Foreseeing from small pieces where a 2-RDM bound needs help: three C–C π bonds and one C–H σ bond of cycloheptatriene with its C6–H13 bond stretched to 2.30 Å

Cycloheptatriene (C₇H₈, SMILES C1=CC=CC=CC1, with its heavy atoms numbered from the left), with its C6–H13 bond stretched from 1.08 to 2.30 Å. Bond lengths in Å: C1–C2, C5–C6 1.34; C3–C4 1.35. We keep 8 electrons in 8 localized RHF/6-31G orbitals, and freeze the other 42. Filled in the mean field: 1 = σ(C6–H13), 2 = π(C5–C6), 3 = π(C3–C4), 4 = π(C1–C2). Empty: 5 = σ*(C6–H13), 6 = π*(C5–C6), 7 = π*(C1–C2), 8 = π*(C3–C4).

H = Σ h_pq E_pq + ½ Σ (pq|rs)(E_pq E_rs − δ_qr E_ps), where E_pq = a_p†a_q + b_p†b_q, and a and b annihilate up and down electrons. Our bounds are for this finite model, defined by these rounded integrals, with h_pq = h_qp, (pq|rs) = (qp|rs) = (rs|pq) and all others zero. Repulsion integrals under 15 were replaced by their mean field. All energies are in millihartree.
h11 = −1898, h22 = −2232, h33 = −2017, h44 = −1965, h55 = −1864, h66 = −1941, h77 = −1649, h88 = −1692, h12 = −7, h13 = −5, h14 = 12, h15 = −308, h23 = −52, h24 = −21, h26 = 64, h27 = −18, h28 = −41, h34 = −51, h36 = −59, h37 = 10, h45 = 15, h46 = 20, h47 = 58, h48 = −8, h57 = 10, h58 = −6, h67 = 10, h68 = 76, h78 = 77
(11|11) = 433, (11|22) = 272, (11|33) = 139, (11|44) = 146, (11|55) = 438, (11|66) = 287, (11|77) = 148, (11|88) = 140, (22|22) = 441, (22|33) = 230, (22|44) = 194, (22|55) = 326, (22|66) = 453, (22|77) = 195, (22|88) = 236, (33|33) = 425, (33|44) = 229, (33|55) = 157, (33|66) = 234, (33|77) = 232, (33|88) = 441, (44|44) = 434, (44|55) = 162, (44|66) = 195, (44|77) = 449, (44|88) = 237, (55|55) = 489, (55|66) = 350, (55|77) = 165, (55|88) = 158, (66|66) = 487, (66|77) = 198, (66|88) = 240, (77|77) = 488, (77|88) = 242, (88|88) = 480
(15|15) = 164, (26|26) = 133, (38|38) = 125, (47|47) = 130, (48|48) = 15, (56|56) = 15
(11|15) = −19, (11|26) = −61, (11|28) = 24, (11|36) = 24, (11|45) = −16, (22|15) = 100, (22|27) = −25, (22|28) = 38, (22|36) = 36, (22|38) = −31, (22|46) = −22, (33|15) = 33, (33|26) = 29, (33|28) = −35, (33|36) = −36, (33|37) = 36, (33|47) = −29, (33|48) = 35, (44|15) = 30, (44|27) = 21, (44|37) = −36, (44|38) = 31, (44|45) = 16, (44|46) = 24, (44|48) = −38, (55|15) = 31, (55|26) = −84, (55|27) = −19, (55|28) = 30, (55|36) = 31, (55|45) = −17, (55|46) = −15, (55|47) = 15, (55|67) = 16, (66|15) = 114, (66|27) = −26, (66|28) = 41, (66|36) = 40, (66|38) = −33, (66|46) = −24, (77|15) = 32, (77|27) = 24, (77|37) = −40, (77|38) = 32, (77|45) = 17, (77|46) = 26, (77|48) = −41, (88|15) = 33, (88|26) = 34, (88|28) = −39, (88|36) = −39, (88|37) = 39, (88|47) = −34, (88|48) = 39, (88|67) = −15
(15|26) = −42, (23|26) = 25, (23|38) = −24, (26|67) = −17, (26|68) = 28, (34|38) = 25, (34|47) = −25, (38|68) = −27, (38|78) = 27, (47|67) = 17, (47|78) = −28

We want to raise a lower bound on the energy E of the lowest singlet. In a large molecule, trying every condition would be too slow. Can small pieces of it, as in the method of increments, tell us which to add? The variational 2-RDM (two-electron reduced density matrix) lower bound, or bootstrap, is a semidefinite program. Its unknowns are the one- and two-body moments (expectation values), and it minimizes ⟨H⟩ under conditions that the true state meets. The moments that it finds, the minimizer, need not be those of any state. They can be taken real, and averaged over spin rotations. We start with the sum rules ⟨N⟩ = 8, ⟨E_pq N⟩ = 8⟨E_pq⟩ and ⟨S²⟩ = 0, and with ⟨O†O⟩ ≥ 0 for every O that removes two electrons (the P condition), adds two (Q) or moves one (G). At each step we try several further conditions, and keep the cheapest that gains at least half as much as the best.

For orbital 1, say, n1 = E11, m1 = 2 − n1, S1 is its spin, and z1, s1 and d1 project on zero, single and double occupation. A configuration lists the number of electrons in each orbital. The upper bound comes from a truncated configuration-interaction (CI) trial state, here CI with at most two singly occupied orbitals, at −9776.860. Its main configurations, with their weights rounded down, are 22220000 80.7%, 02222000 8.4%, 20220200 2.9%, 22200020 2.8%, 22020002 2.6%, 00222200 0.29%. We build several such states with the help of full CI, which is affordable here, and pick one with a small error. Full CI also guides the search, by showing how much is left to gain. Numbers are computed in floating point unless they are called proved. Proved bounds are rounded outwards. Unproved energies and gains can be off by 1 in their last digit, as we round them so that they add up. Working uses the printed numbers, an expectation value given without working uses the unrounded moments, and a 0 may be a small number rounded.

We group each empty orbital with the filled one with which it has the largest exchange integral (pq|pq), which gives {1,5}, {2,6}, {3,8} and {4,7}. A piece is a few of these groups, with the other orbitals frozen at their mean-field occupations. P, Q and G are exact for two electrons or two holes, so the error starts with pairs of groups. We compare them with the lowest singlet of each such piece that has two to four empty orbitals.
piece | filled orbitals | largest integral that excites both | gap
{1,2,5,6} | σ(C6–H13) and π(C5–C6) | (15|26) = −42 | 0.984
{1,3,5,8} | σ(C6–H13) and π(C3–C4) | none | 0.000
{1,4,5,7} | σ(C6–H13) and π(C1–C2) | none | 0.154
{2,3,6,8} | π(C5–C6) and π(C3–C4) | none | 0.659
{2,4,6,7} | π(C5–C6) and π(C1–C2) | none | 0.176
{3,4,7,8} | π(C3–C4) and π(C1–C2) | none | 0.482
If these errors simply added, the whole bound's would be 2.455.

Step 1. P, Q and G give −9792.570, which leaves a gap of 15.710. We show a few of the moments, rounded, in units of 10⁻³. We mostly pick ones that differ a lot from the trial state's, or that a test below depends on.
moment | meaning | trial state | minimizer
m1n6 | holes in σ(C6–H13) times electrons in π*(C5–C6) | 14 | 109
m2n6 | holes in π(C5–C6) times electrons in π*(C5–C6) | 142 | 180
m2n7 | holes in π(C5–C6) times electrons in π*(C1–C2) | 6 | 124
n5n6 | electrons in σ*(C6–H13) times electrons in π*(C5–C6) | 14 | 104
n6n7 | electrons in π*(C5–C6) times electrons in π*(C1–C2) | 5 | 122
E72 | an electron from π(C5–C6) to π*(C1–C2) | −6 | −14
E51E62 | electrons from σ(C6–H13) to σ*(C6–H13) and from π(C5–C6) to π*(C5–C6) | −1 | 137
Against the trial state, the minimizer changes the terms of H that move no electrons by +34.30. Among the others, it saves most on moving two electrons from σ(C6–H13) and π(C5–C6) to σ*(C6–H13) and π*(C5–C6) (−11.61), then an electron from π(C5–C6) to π*(C1–C2) (−4.85), then a pair from σ(C6–H13) to σ*(C6–H13) (−4.07).
With K = n5 + n6 + n7 + n8 electrons excited, ⟨K(K − 1)⟩/⟨K⟩ would be 1 for double excitations alone. It is 1.26 in the trial state and 2.69 in the minimizer, whose excitations come in larger bunches.

To find the numbered tests, we scan thousands of simple inequalities at the minimizer, and pick a few that it breaks, favouring short ones with a large estimated gain.

(1) An odd number of electrons in σ(C6–H13), π(C5–C6) and π*(C5–C6) leaves a net spin. With Y = m1 + m2 − n6 − 1 and T = S1 + S2 + S6, Y + 2Tz is odd, so its square is at least 1, and averaging over rotations gives 3Y² + 4T² ≥ 3.
⟨Y²⟩ = ⟨1 − m1 − m2 + 3 n6 + 2 z1 + 2 z2 + 2 d6 + 2 m1m2 − 2 m1n6 − 2 m2n6⟩ = 1000 − 218 − 100 + 3(100) + 2(105) + 2(43) + 2(44) + 2(70) − 2(109) − 2(180) = 928
⟨T²⟩ = ⟨¾ s1 + ¾ s2 + ¾ s6 + 2 S1·S2 + 2 S1·S6 + 2 S2·S6⟩ = ¾(7) + ¾(13) + ¾(12) + 2(2) + 2(−3) + 2(−3) = 16
⟨3Y² + 4T² − 3⟩ = 3(928) + 4(16) − 3000 = −152, which is impossible. The trial state gives 31.

Erdahl's T2 condition is ⟨O†O + OO†⟩ ≥ 0 for any sum O of products of a creator followed by two annihilators. The three-body terms cancel.
(2) This tests the amplitude for moving an electron from π(C5–C6) to π*(C1–C2) with the T2 operators u = E56a2, v = E12a2 and w = E56a7, writing (u,v) for ⟨u†v + vu†⟩.
(u,u) = ⟨n6 + ½ m2n5 − ½ m2n6 − ½ n5n6 − 2 S5·S6⟩ = 100 + ½(66) − ½(180) − ½(104) − 2(4) = −17, which is already impossible
(v,v) = ⟨½ m1 + z2 − ½ m1m2⟩ = ½(218) + 43 − ½(70) = 117
(w,w) = ⟨n5 − ½ n5n6 − ½ n5n7 + ½ n6n7 − 2 S5·S6⟩ = 219 − ½(104) − ½(68) + ½(122) − 2(4) = 186
(u,v) = ⟨½ E12E65⟩ = ½(29) = 14.5
(u,w) = ⟨−½ E72n5 + ½ E72n6⟩ = −½(115) + ½(11) = −52
(v,w) = 0
For O = 6u − v + w, (O,O) = 36(−17) + 117 + 186 − 12(14.5) + 12(−52) − 2(0) = −1107, which is impossible. The trial state gives 351.

T1 is like T2, but for products of three annihilators. Braces limit O to some orbitals. We can ask that a few orbitals have a positive reduced density matrix, with only the electron numbers and spins that the other orbitals can complete. Its higher moments are new unknowns, shared with any other condition on those orbitals.
A condition's cost is its number of Lagrange multipliers: one for an equation or inequality, and r(r + 1)/2 for each spin block with r rows, which makes 6304 for P, Q and G. Its gain is the rise in the bound when we add it and solve again. Its gain in its piece is defined in the same way, for the piece made of its own orbitals, with the conditions kept so far that lie there.
condition | cost | gain in its piece | gain
T1 on {1,3,5,8} | 220 | 0.000 | 0.021
T1 on {1,4,5,7} | 220 | 0.031 | 0.141
T1 on {2,4,6,7} | 220 | 0.171 | 0.605
density matrix of {1,2,5,6} | 945 | 0.984 | 2.384
density matrix of {2,3,6,8} | 945 | 0.659 | 2.264
density matrix of {3,4,7,8} | 945 | 0.482 | 1.497
We keep the density matrix of {1,2,5,6}, and the gap falls to 13.326.

Step 2. The unit is now 10⁻⁴.
moment | meaning | trial state | minimizer
m2m4 | holes in π(C5–C6) times holes in π(C1–C2) | 53 | 1181
m2n7 | holes in π(C5–C6) times electrons in π*(C1–C2) | 56 | 1171
E72 | an electron from π(C5–C6) to π*(C1–C2) | −62 | −159
E72m1 | an electron from π(C5–C6) to π*(C1–C2), times holes in σ(C6–H13) | 107 | 1082
E51E62 | electrons from σ(C6–H13) to σ*(C6–H13) and from π(C5–C6) to π*(C5–C6) | −13 | 1138
⟨K(K − 1)⟩/⟨K⟩ is 2.41, against 1.26 in the trial state.

The negative eigenvalues of the whole T1 matrix, over spin orbitals, add up to −9368 in those units, with most weight on products of the orbitals 457 (6%), 256 (6%), 147 (5%) and 126 (5%). Those of T2 add up to −43381, led by 2†46 (3%), 6†27 (3%), 4†27 (2%) and 7†46 (2%).

T2′ extends T2 by letting each of its two squares add its own single annihilators, on any of the same orbitals, to O.
(3) This tests the amplitude for moving an electron from π(C5–C6) to π*(C1–C2) with the T2′ operators u = E27a4, v = m1a4 and w = E14a1.
(u,u) = ⟨m4 − ½ m2m4 + ½ m2n7 − ½ m4n7 − 2 S2·S7⟩ = 103
(v,v) = ⟨m1 + 2 z1⟩ = 4268
(w,w) = ⟨1 − z1 − 2 S1·S4⟩ = 8946
(u,v) = ⟨E72m1⟩ = 1082
(u,w) = ⟨−E72 + ½ E72m1⟩ = 700
(v,w) = ⟨−½ m1 + z1⟩ = −36
For O = 13u − 3v − w, (O,O) = 169(103) + 9(4268) + 8946 − 78(1082) − 26(700) + 6(−36) = −38047, which is impossible. The trial state gives 37455.

Doublet or quartet limits O to that spin.
condition | cost | gain in its piece | gain
quartet T2 on {2,3,6,8} | 300 | 0.615 | 0.673
quartet T2 on {3,4,7,8} | 300 | 0.470 | 0.830
density matrix of {2,3,6,8} | 945 | 0.659 | 1.968
T1 on {2,3,4,6,7,8} | 2695 | 3.451 | 4.031
T2′ on {1,2,5,6} | 2928 | 0.000 | 0.000
T2′ on {1,3,5,8} | 2928 | 0.000 | 0.006
T2′ on {1,4,5,7} | 2928 | 0.154 | 0.281
T2′ on {2,4,6,7} | 2928 | 0.176 | 1.411
We keep T1 on {2,3,4,6,7,8}, and the gap falls to 9.295.

Step 3.
moment | meaning | trial state | minimizer
m2m4 | holes in π(C5–C6) times holes in π(C1–C2) | 53 | 757
m2n7 | holes in π(C5–C6) times electrons in π*(C1–C2) | 56 | 758
E72 | an electron from π(C5–C6) to π*(C1–C2) | −62 | −97
E72m1 | an electron from π(C5–C6) to π*(C1–C2), times holes in σ(C6–H13) | 107 | 911
E51E62 | electrons from σ(C6–H13) to σ*(C6–H13) and from π(C5–C6) to π*(C5–C6) | −13 | 1124
⟨K(K − 1)⟩/⟨K⟩ is 1.98, against 1.26 in the trial state.

(4) This tests the amplitude for moving an electron from π(C5–C6) to π*(C1–C2) with the T2′ operators u = E27a4, v = a4E46 and w = m1a4.
(u,u) = ⟨m4 − ½ m2m4 + ½ m2n7 − ½ m4n7 − 2 S2·S7⟩ = 802 − ½(757) + ½(758) − ½(1505) − 2(−13) = 76
(v,v) = ⟨m4 − z4 − 2 S4·S6⟩ = 802 − 379 − 2(−11) = 445
(w,w) = ⟨m1 + 2 z1⟩ = 2098 + 2(1013) = 4124
(u,v) = ⟨E72E46⟩ = 7
(u,w) = ⟨E72m1⟩ = 911
(v,w) = ⟨E64m1⟩ = 699
For O = 4u + v − w, (O,O) = 16(76) + 445 + 4124 + 8(7) − 8(911) − 2(699) = −2845, which is impossible. The trial state gives 3574.

From here on, if no candidate gains much, we also try T2′ on one or two pieces of three groups, which we pick by an estimate on the whole molecule.
condition | cost | gain in its piece | gain
quartet T2 on {1,4,5,7} | 300 | 0.031 | 0.123
quartet T2 on {2,3,6,8} | 300 | 0.615 | 0.000
quartet T2 on {3,4,7,8} | 300 | 0.470 | 0.000
density matrix of {2,3,6,8} | 945 | 0.659 | 0.443
T1 on {1,2,4,5,6,7} | 2695 | 4.089 | 1.783
T2′ on {1,2,5,6} | 2928 | 0.000 | 0.000
T2′ on {1,3,5,8} | 2928 | 0.000 | 0.004
T2′ on {2,4,6,7} | 2928 | 0.176 | 0.753
The last addition has cut the gain of quartet T2 on {2,3,6,8} from 0.673 to 0.000. We keep T1 on {1,2,4,5,6,7}, and the gap falls to 7.512.

Step 4.
moment | meaning | trial state | minimizer
m2n7 | holes in π(C5–C6) times electrons in π*(C1–C2) | 56 | 538
m4n6 | holes in π(C1–C2) times electrons in π*(C5–C6) | 60 | 542
n6n7 | electrons in π*(C5–C6) times electrons in π*(C1–C2) | 53 | 527
E72 | an electron from π(C5–C6) to π*(C1–C2) | −62 | −119
E51E62 | electrons from σ(C6–H13) to σ*(C6–H13) and from π(C5–C6) to π*(C5–C6) | −13 | 1109
Against the trial state, the minimizer changes the terms of H that move no electrons by +13.93. Among the others, it saves most on moving two electrons from σ(C6–H13) and π(C5–C6) to σ*(C6–H13) and π*(C5–C6) (−9.43).
⟨K(K − 1)⟩/⟨K⟩ is 1.80, against 1.26 in the trial state.

The negative eigenvalues of T1 add up to −2105, led by 256 (13%), 138 (10%), 126 (8%) and 457 (7%). Those of T2 add up to −10430, led by 5†15 (3%), 1†26 (3%), 5†38 (2%) and 2†25 (2%).

condition | cost | gain in its piece | gain
T1 on {2,4,6,7} | 220 | 0.171 | 0.000
quartet T2 on {2,3,6,8} | 300 | 0.615 | 0.000
density matrix of {1,3,5,8} | 945 | 0.000 | 0.020
density matrix of {3,4,7,8} | 945 | 0.482 | 0.151
T2′ on {1,2,5,6} | 2928 | 0.000 | 0.000
T2′ on {1,4,5,7} | 2928 | 0.154 | 0.041
T2′ on {2,4,6,7} | 2928 | 0.176 | 0.114
T2′ on {1,2,4,5,6,7} | 30201 | 1.266 | 2.209
T2′ on {1,3,4,5,7,8} | 30201 | 1.327 | 0.246
T2′ on {2,3,4,6,7,8} | 30201 | 0.481 | 1.665
We keep T2′ on {1,2,4,5,6,7}, and the gap falls to 5.303.

Step 5.
moment | meaning | trial state | minimizer
m2m3 | holes in π(C5–C6) times holes in π(C3–C4) | 56 | 491
m2n8 | holes in π(C5–C6) times electrons in π*(C3–C4) | 74 | 522
E63m1 | an electron from π(C3–C4) to π*(C5–C6), times holes in σ(C6–H13) | −128 | −707
E51E62 | electrons from σ(C6–H13) to σ*(C6–H13) and from π(C5–C6) to π*(C5–C6) | −13 | 1076
E81E12 | electrons from σ(C6–H13) to π*(C3–C4) and from π(C5–C6) to σ(C6–H13) | 9 | −256
⟨K(K − 1)⟩/⟨K⟩ is 1.60, against 1.26 in the trial state.

(5) This tests the amplitude for moving an electron from π(C3–C4) to π*(C5–C6) with the T2 operators u = E12a6, v = E18a3 and w = E12a3.
(u,u) = ⟨m2 − ½ m1m2 + ½ m1n6 − ½ m2n6 − 2 S1·S2⟩ = 60
(v,v) = ⟨m3 − ½ m1m3 + ½ m1n8 − ½ m3n8 − 2 S1·S8⟩ = 62
(w,w) = ⟨m1 − ½ m1m2 − ½ m1m3 + ½ m2m3 − 2 S1·S2⟩ = 1976
(u,v) = ⟨½ E82E36⟩ = −10
(u,w) = ⟨½ E63m1 − ½ E63m2⟩ = −364
(v,w) = ⟨−½ E82m3 + E81E12⟩ = −236
For O = 5u + 3v + w, (O,O) = 25(60) + 9(62) + 1976 + 30(−10) + 10(−364) + 6(−236) = −1322, which is impossible. The trial state gives 1987.

condition | cost | gain in its piece | gain
quartet T2 on {1,2,5,6} | 300 | 0.000 | 0.000
quartet T2 on {1,3,5,8} | 300 | 0.000 | 0.003
density matrix of {1,4,5,7} | 945 | 0.154 | 0.006
density matrix of {2,3,6,8} | 945 | 0.659 | 0.877
density matrix of {2,4,6,7} | 945 | 0.176 | 0.040
density matrix of {3,4,7,8} | 945 | 0.482 | 0.097
T1 on {1,3,4,5,7,8} | 2695 | 1.123 | 0.025
T2′ on {1,2,3,5,6,8} | 30201 | 2.018 | 1.204
T2′ on {2,3,4,6,7,8} | 30201 | 0.481 | 1.181
We keep the density matrix of {2,3,6,8}, and the gap falls to 4.426.

At four of the five steps, a condition with the largest gain in its piece also gained most in the whole. These five additions cost 37481. Leaving out each addition in turn would lose 0.129, 1.464, 0.000, 2.376 and 0.877. So T1 on {1,2,4,5,6,7} could now be dropped. For comparison, P, Q and G would leave 6.379 with all of T1 at a cost of 15792, or 2.816 with all of T2′ at a cost of 164856.

For the conditions that we kept, the Lagrange multipliers write H as a constant plus terms with nonnegative expectation values (a sum-of-squares certificate, too long to print). Rounding them and the trial state, checking in exact arithmetic and rounding the result outwards proves −9781.287 ≤ E ≤ −9776.860.
Evaluating the certificate in the trial state shows where the remaining gap is, rounded so as to add up: 0.082 in P, 0.043 in Q, 1.172 in G, 1.269 in the density matrix of {1,2,5,6}, 0.344 in T1 on {2,3,4,6,7,8}, 1.323 in T2′ on {1,2,4,5,6,7} and 0.193 in the density matrix of {2,3,6,8}. The other condition has under 0.001. Full CI gives −9779.310, so 2.450 of the gap is the trial state's own error.